Bounding an observable with 2-RDM conditions: one Zn≡O bond and one unpaired electron of ZnO⁻

ZnO⁻. It lies along z. Bond lengths in Å: Zn–O 1.63. We keep 7 electrons in 7 localized ROHF/def2-TZVP orbitals of the doublet, and freeze the other 32. Filled in the mean field: 1 = σ(Zn–O), 2 = πx(Zn–O), 3 = πy(Zn–O). Half filled: 4 = sp(Zn). Empty: 5 = πx*(Zn–O), 6 = πy*(Zn–O), 7 = σ*(Zn–O).

H = Σ h_pq E_pq + ½ Σ (pq|rs)(E_pq E_rs − δ_qr E_ps), where E_pq = a_p†a_q + b_p†b_q, and a and b annihilate up and down electrons. Our bounds are for this finite model, defined by these rounded integrals, with h_pq = h_qp, (pq|rs) = (qp|rs) = (rs|pq) and all others zero. Repulsion integrals under 8 were replaced by their mean field. All energies are in millihartree.
h11 = −3755, h22 = −3193, h33 = −3193, h44 = −1471, h55 = −1642, h66 = −1642, h77 = −1918, h14 = 481, h17 = 527, h25 = 619, h36 = 619, h47 = −393
(11|11) = 740, (11|22) = 586, (11|33) = 586, (11|44) = 263, (11|55) = 323, (11|66) = 323, (11|77) = 434, (22|22) = 624, (22|33) = 566, (22|44) = 226, (22|55) = 308, (22|66) = 291, (22|77) = 381, (33|33) = 624, (33|44) = 226, (33|55) = 291, (33|66) = 308, (33|77) = 381, (44|44) = 310, (44|55) = 252, (44|66) = 252, (44|77) = 235, (55|55) = 283, (55|66) = 255, (55|77) = 268, (66|66) = 283, (66|77) = 268, (77|77) = 318
(12|12) = 70, (13|13) = 70, (14|14) = 39, (15|15) = 15, (16|16) = 15, (17|17) = 80, (23|23) = 29, (25|25) = 68, (27|27) = 23, (36|36) = 68, (37|37) = 23, (45|45) = 32, (46|46) = 32, (47|47) = 26, (56|56) = 14, (57|57) = 23, (67|67) = 23
(11|14) = −124, (11|17) = −128, (11|25) = −116, (11|36) = −116, (11|47) = 81, (22|14) = −96, (22|17) = −107, (22|25) = −147, (22|36) = −129, (22|47) = 69, (33|14) = −96, (33|17) = −107, (33|25) = −129, (33|36) = −147, (33|47) = 69, (44|14) = 11, (44|47) = −19, (55|14) = −11, (55|17) = −9, (55|25) = −17, (55|36) = −20, (55|47) = 18, (66|14) = −11, (66|17) = −9, (66|25) = −20, (66|36) = −17, (66|47) = 18, (77|14) = −47, (77|17) = −42, (77|25) = −47, (77|36) = −47, (77|47) = 39
(12|15) = −11, (12|24) = −8, (12|27) = −10, (12|45) = 13, (12|57) = 28, (13|16) = −11, (13|34) = −8, (13|37) = −10, (13|46) = 13, (13|67) = 28, (14|17) = 44, (14|25) = 37, (14|36) = 37, (14|47) = −24, (15|27) = 15, (15|45) = 12, (16|37) = 15, (16|46) = 12, (17|25) = 55, (17|36) = 55, (17|47) = −21, (23|26) = −9, (23|35) = −9, (23|56) = 8, (25|36) = 56, (25|47) = −21, (36|47) = −21, (45|57) = 13, (46|67) = 13

We want two-sided bounds on A = E53², twice the amplitude for moving a pair from πy(Zn–O) to πx*(Zn–O), in the lowest doublet. Which conditions matter for it? The variational 2-RDM (two-electron reduced density matrix) lower bound, or bootstrap, is a semidefinite program. Its unknowns are the one- and two-body moments (expectation values), and it minimizes ⟨H⟩ under conditions that the true state meets. The moments that it finds, the minimizer, need not be those of any state. They can be taken real, and averaged over spin rotations and the changes of orbitals' signs that leave H unchanged. For an open shell, averaging over rotations makes the program smaller but the bound weaker. We start with the sum rules ⟨N⟩ = 7, ⟨E_pq N⟩ = 7⟨E_pq⟩ and ⟨S²⟩ = ¾, and with ⟨O†O⟩ ≥ 0 for every O that removes two electrons (the P condition), adds two (Q) or moves one (G). To bound A, we minimize ⟨A⟩ or ⟨−A⟩ instead, with the ceiling ⟨H⟩ ≤ −11815.70, which is just above the energy of CISDT (up to three electrons moved from 2221000). We build several such CI states with the help of the exact eigenvector, and pick one with a small error. At each step we try further conditions, going on to larger ones, up to a limit, if none gains much. We shortlist them by their results, and from that list keep the cheapest that narrows the range at least half as much as the best. Tables also give the gain in the energy bound.

For orbital 1, say, n1 = E11, m1 = 2 − n1, q1 = n1 − 1, S1 is its spin, and z1, s1 and d1 project on zero, single and double occupation. A configuration lists the number of electrons in each orbital. We compare with a trial state, here the lowest doublet eigenvector, at −11816.127. Its main configurations, with their weights rounded down, are 2221000 92.7%, 2111110 2.0%, 2021200 0.75%, 2201020 0.75%, 2121100 0.62%, 2211010 0.62%. Numbers are computed in floating point unless they are called proved. Proved bounds are rounded outwards. Unproved energies and gains can be off by 1 in their last digit, as we round them so that they add up. Working uses the printed numbers, an expectation value given without working uses the unrounded moments, and a 0 may be a small number rounded.

The trial state has ⟨A⟩ = 0.0076. Adding λA to H, made Hermitian, would change its energy by λ⟨A⟩ − ½χλ² to second order, with χ = 2.6 per hartree. So actual states with a small extra energy g can shift ⟨A⟩ by about √(2χg). P, Q and G bound the energy by −11823.658, which is g = 7.958 below the ceiling, and that suggests a range of ±0.2034. Diagonalizing H + λA for all λ shows that actual doublet states within that g shift it by −0.2028 and +0.2023 at most.

Step 1. The range is −0.2466 to 0.2747, a width of 0.5213. We always look at the end that is further from the trial state's value. Here that is the upper end, the minimizer of ⟨−A⟩. We show a few of the moments, rounded, in units of 10⁻⁴. We mostly pick ones that differ a lot from the trial state's, or that A or a test below depends on.
moment | meaning | trial state | minimizer
d5 | πx*(Zn–O) doubly occupied | 93 | 347
m3 | holes in πy(Zn–O) | 553 | 949
m3n5 | holes in πy(Zn–O) times electrons in πx*(Zn–O) | 255 | 1083
m3q4 | holes in πy(Zn–O) times excess electrons in sp(Zn) | 12 | −384
S2·S5 | spin correlation of πx(Zn–O) and πx*(Zn–O) | −263 | −260
E74 | an electron from sp(Zn) to σ*(Zn–O) | 315 | 473
E53² | a pair from πy(Zn–O) to πx*(Zn–O) | 76 | 2747
Against the trial state, the minimizer changes the terms of H that move no electrons by +26.72. Among the others, it saves most on moving an electron from sp(Zn) to σ*(Zn–O) (−5.07), then a pair from σ(Zn–O) to σ*(Zn–O) (−3.44), then two electrons from σ(Zn–O) and πy(Zn–O) to πy*(Zn–O) and σ*(Zn–O) (−2.92).

To find the numbered tests, we scan thousands of simple inequalities at the minimizer, and pick a few that it breaks, favouring short ones with a large estimated gain.

(1) An odd number of electrons in πx(Zn–O) leaves a net spin. With Y = m2 − 1 and T = S2 + 2 S5, Y + 2Tz is odd, so its square is at least 1, and averaging over rotations gives 3Y² + 4T² ≥ 3.
⟨Y²⟩ = ⟨1 − m2 + 2 z2⟩ = 10000 − 914 + 2(147) = 9380
⟨T²⟩ = ⟨¾ s2 + 3 s5 + 4 S2·S5⟩ = ¾(621) + 3(219) + 4(−260) ≈ 83
⟨3Y² + 4T² − 3⟩ = 3(9380) + 4(83) − 30000 = −1528, which is impossible. The trial state gives 155.

(2) W = S2·S5 − S4·S5 vanishes unless πx*(Zn–O) has an unpaired electron. If only orbital 2 has one too, W ≥ −¾, and if only 4 has, W ≥ −¼. If both have, W is 0 in the quartet and ±½√3 in the doublets. So, rounding down, W ≥ −⅞ s5.
⟨⅞ s5 + S2·S5 − S4·S5⟩ = ⅞(219) + (−260) − 115 ≈ −183, which is impossible. The trial state gives 35.

(3) An orbital that is empty or doubly occupied acts as a spin ½ (Anderson's pseudospin), which adding a pair flips. W = ¼[(n3 − 1)(n4 − 1) − (E34² + E43²)] is a product of the pseudospins of πy(Zn–O) and sp(Zn). It is ¼ or −¾ if neither is singly occupied, and otherwise 0. So W ≤ ¼(1 − s4).
⟨¼(1 − s4) − W⟩ = ⟨¼ − ¼ q4 − ¼ s4 + ¼ m3q4 + ½ E43²⟩ = 2500 − ¼(226) − ¼(9665) + ¼(−384) + ½(−23) ≈ −80, which is impossible. The trial state gives 18.8.

Erdahl's T2 condition is ⟨O†O + OO†⟩ ≥ 0 for any sum O of products of a creator followed by two annihilators. The three-body terms cancel. T2′ extends T2 by letting each of its two squares add its own single annihilators, on any of the same orbitals, to O. Braces limit O to some orbitals. We can ask that a few orbitals have a positive reduced density matrix, with only the electron numbers and spins that the other orbitals can complete. Its higher moments are new unknowns, shared with any other condition on those orbitals. A triangle inequality says that the probabilities of an occupation pattern on three spin orbitals and of its opposite have a nonnegative sum. The Brillouin conditions are ⟨[H, E_pq]⟩ = 0, which holds in any eigenstate.
A condition's cost is its number of Lagrange multipliers: one for an equation or inequality, and r(r + 1)/2 for each spin block with r rows, which makes 3724 for P, Q and G.
To search for good orbitals for a type of condition, we estimate the gains of many choices for the end that we look at, solve with up to three of the most promising, and list the best for that end. Other candidates may just take the orbitals of a numbered test. In all we solve with 17 conditions, and list 10. From a long list like this one we also drop some at random, but never the best of all for that end.
condition | cost | energy gain | least ⟨A⟩ | greatest ⟨A⟩ | width
(3) alone | 1 | 0.000 | −0.2448 | 0.2717 | 0.5165
(1) alone | 1 | 0.028 | −0.2436 | 0.2689 | 0.5125
density matrix of {2,5} | 15 | 0.036 | −0.2436 | 0.2689 | 0.5125
Brillouin conditions | 21 | 0.000 | −0.2466 | 0.2747 | 0.5213
(3) for every choice of orbitals | 42 | 0.000 | −0.2448 | 0.2717 | 0.5165
T2′ on {2,5} | 81 | 0.030 | −0.2436 | 0.2689 | 0.5125
density matrix of {3,5,6} | 105 | 0.090 | −0.2310 | 0.2527 | 0.4837
density matrix of {2,4,5} | 105 | 0.389 | −0.2385 | 0.2619 | 0.5004
density matrices of {2,5,6} and {3,5,6} | 210 | 0.197 | −0.2259 | 0.2481 | 0.4740
all triangle inequalities | 728 | 0.736 | −0.2275 | 0.2547 | 0.4822
The Brillouin conditions close 0% of the energy gap, and 0% of the range. We keep the density matrix of {3,5,6}.

Step 2. We look at the upper end, the minimizer of ⟨−A⟩.
moment | meaning | trial state | minimizer
d5 | πx*(Zn–O) doubly occupied | 93 | 337
m1n7 | holes in σ(Zn–O) times electrons in σ*(Zn–O) | 191 | 347
m3n5 | holes in πy(Zn–O) times electrons in πx*(Zn–O) | 255 | 967
E74 | an electron from sp(Zn) to σ*(Zn–O) | 315 | 460
E53² | a pair from πy(Zn–O) to πx*(Zn–O) | 76 | 2527

(4) An odd number of electrons in σ(Zn–O), sp(Zn) and σ*(Zn–O) leaves a net spin. With Y = m1 − q4 − n7 and T = S1 + S4 + S7, Y + 2Tz is odd, so 3Y² + 4T² ≥ 3.
⟨Y²⟩ = ⟨1 + m1 + n7 + 2 z1 − s4 + 2 d7 − 2 m1q4 − 2 m1n7 + 2 q4n7⟩ = 10000 + 262 + 308 + 2(67) − 9720 + 2(105) − 2(−46) − 2(347) + 2(−123) = 346
⟨T²⟩ = ⟨¾ s1 + ¾ s4 + ¾ s7 + 2 S1·S4 + 2 S1·S7 + 2 S4·S7⟩ = ¾(128) + ¾(9720) + ¾(99) + 2(−53) + 2(−51) + 2(−119) ≈ 7014
⟨3Y² + 4T² − 3⟩ = 3(346) + 4(7014) − 30000 = −906, which is impossible. The trial state gives 298.

(5) W = 3 S2·S5 − S4·S5 vanishes unless πx*(Zn–O) has an unpaired electron. If only orbital 2 has one too, W ≥ −9/4, and if only 4 has, W ≥ −¼. If both have, W is ½ in the quartet and −½ ± ½√13 in the doublets. So, rounding down, W ≥ −(19/8) s5.
⟨(19/8) s5 + 3 S2·S5 − S4·S5⟩ = (19/8)(220) + 3(−252) − 106 = −339.5, which is impossible. The trial state gives 54.

T1 is like T2, but for products of three annihilators. Three sets in braces give the orbitals for each of O's three factors.
We solve with 32 conditions, and list 10.
condition | cost | energy gain | least ⟨A⟩ | greatest ⟨A⟩ | width
(5) alone | 1 | 0.105 | −0.2263 | 0.2464 | 0.4727
(4) alone | 1 | 0.338 | −0.2251 | 0.2467 | 0.4718
Brillouin conditions | 21 | 0.000 | −0.2309 | 0.2527 | 0.4836
(4) for every choice of orbitals | 35 | 0.461 | −0.2212 | 0.2432 | 0.4644
density matrix of {2,4,5} | 105 | 0.359 | −0.2250 | 0.2441 | 0.4691
T1 on {4}{5,6,7}{1,2,3,4} | 276 | 1.570 | −0.2103 | 0.2317 | 0.4420
T1 on {1,3,4,6,7} | 875 | 1.498 | −0.2096 | 0.2305 | 0.4401
T2 on {1,3,4,5,6,7}†{2,4}{4,5,7} | 2676 | 0.486 | −0.2219 | 0.2409 | 0.4628
T1 on {1,3,4,5,6,7} | 2695 | 1.810 | −0.2066 | 0.2245 | 0.4311
T1 on {4,6,7}{1,2,3,4,6}{1,3,5,6,7} | 4066 | 3.036 | −0.1855 | 0.2082 | 0.3937
We keep T1 on {1,3,4,5,6,7}.

Step 3. We look at the upper end, the minimizer of ⟨−A⟩.
moment | meaning | trial state | minimizer
d5 | πx*(Zn–O) doubly occupied | 93 | 296
s4 | sp(Zn) singly occupied | 9910 | 9662
S4·S5 | spin correlation of sp(Zn) and πx*(Zn–O) | 20 | 107
E74 | an electron from sp(Zn) to σ*(Zn–O) | 315 | 421
E53² | a pair from πy(Zn–O) to πx*(Zn–O) | 76 | 2245

(6) The spin of sp(Zn) can couple to πx*(Zn–O) only while that holds one electron, and S4·S5 is −¾ in a singlet and ¼ in a triplet. So S4·S5 ≤ ¼ s5.
⟨¼ s5 − S4·S5⟩ = ¼(261) − 107 ≈ −42, which is impossible. The trial state gives 70.

(7) While sp(Zn) holds one electron, the other orbitals have spin 0 or 1, to make ½ in all. Then S4·S = ½(S² + S4² − (S − S4)²) is ¾ or −¼. So S4·S ≤ ¾ s4.
⟨S4·S⟩ = ⟨¾ s4 + S1·S4 + S2·S4 + S3·S4 + S4·S5 + S4·S6 + S4·S7⟩ = ¾(9662) + (−26) + 40 + (−53) + 107 + 64 + (−50) = 7328.5
⟨¾ s4 − S4·S⟩ = ¾(9662) − 7328.5 = −82, which is impossible. The trial state gives 15.2.

We solve with 24 conditions, and list 10.
condition | cost | energy gain | least ⟨A⟩ | greatest ⟨A⟩ | width
(7) for every choice of orbitals | 7 | 0.089 | −0.2034 | 0.2210 | 0.4244
Brillouin conditions | 21 | 0.000 | −0.2065 | 0.2245 | 0.4310
(6) for every choice of orbitals | 42 | 0.003 | −0.2061 | 0.2235 | 0.4296
T2 on {2,5}†{4}{2,5} | 46 | 0.427 | −0.1979 | 0.2162 | 0.4141
T1 on {1,4}{2,5}{1,4,7} | 157 | 0.850 | −0.1951 | 0.2156 | 0.4107
T1 on {1,2,4,5,7} | 875 | 1.203 | −0.1921 | 0.2131 | 0.4052
density matrix of {2,4,5,7} | 943 | 0.857 | −0.1888 | 0.2094 | 0.3982
T1 on {1,2,3,4,5,7} | 2695 | 1.326 | −0.1852 | 0.2098 | 0.3950
T2 on {1,2,5,7}†{2,5,7}{1,2,4,5,7} | 4236 | 0.841 | −0.1850 | 0.2056 | 0.3906
all of T1 | 6958 | 1.890 | −0.1637 | 0.1859 | 0.3496
We keep all of T1.

In one more step we solve with 18 conditions, but the one that we would keep narrows the range by only 3%. We stop without it.

For comparison, we add whole conditions to P, Q and G in place of ours.
condition | cost | energy gap | width | width with the Brillouin conditions too
all of T1 | 6958 | 3.741 | 0.3515 | 0.3515
all of T2′ | 74781 | 0.740 | 0.1613 | 0.1613

For the member of the multiplet with Sz = S, which S₊ annihilates, instead of the average over rotations, P, Q and G alone would cost 10675 and leave an energy gap of 4.366.

For the conditions that we kept, the Lagrange multipliers write A and −A as constants plus terms with nonnegative expectation values (sum-of-squares certificates, too long to print). Rounding them and the trial state, checking in exact arithmetic and rounding the result outwards proves −0.1637 ≤ ⟨A⟩ ≤ 0.1860.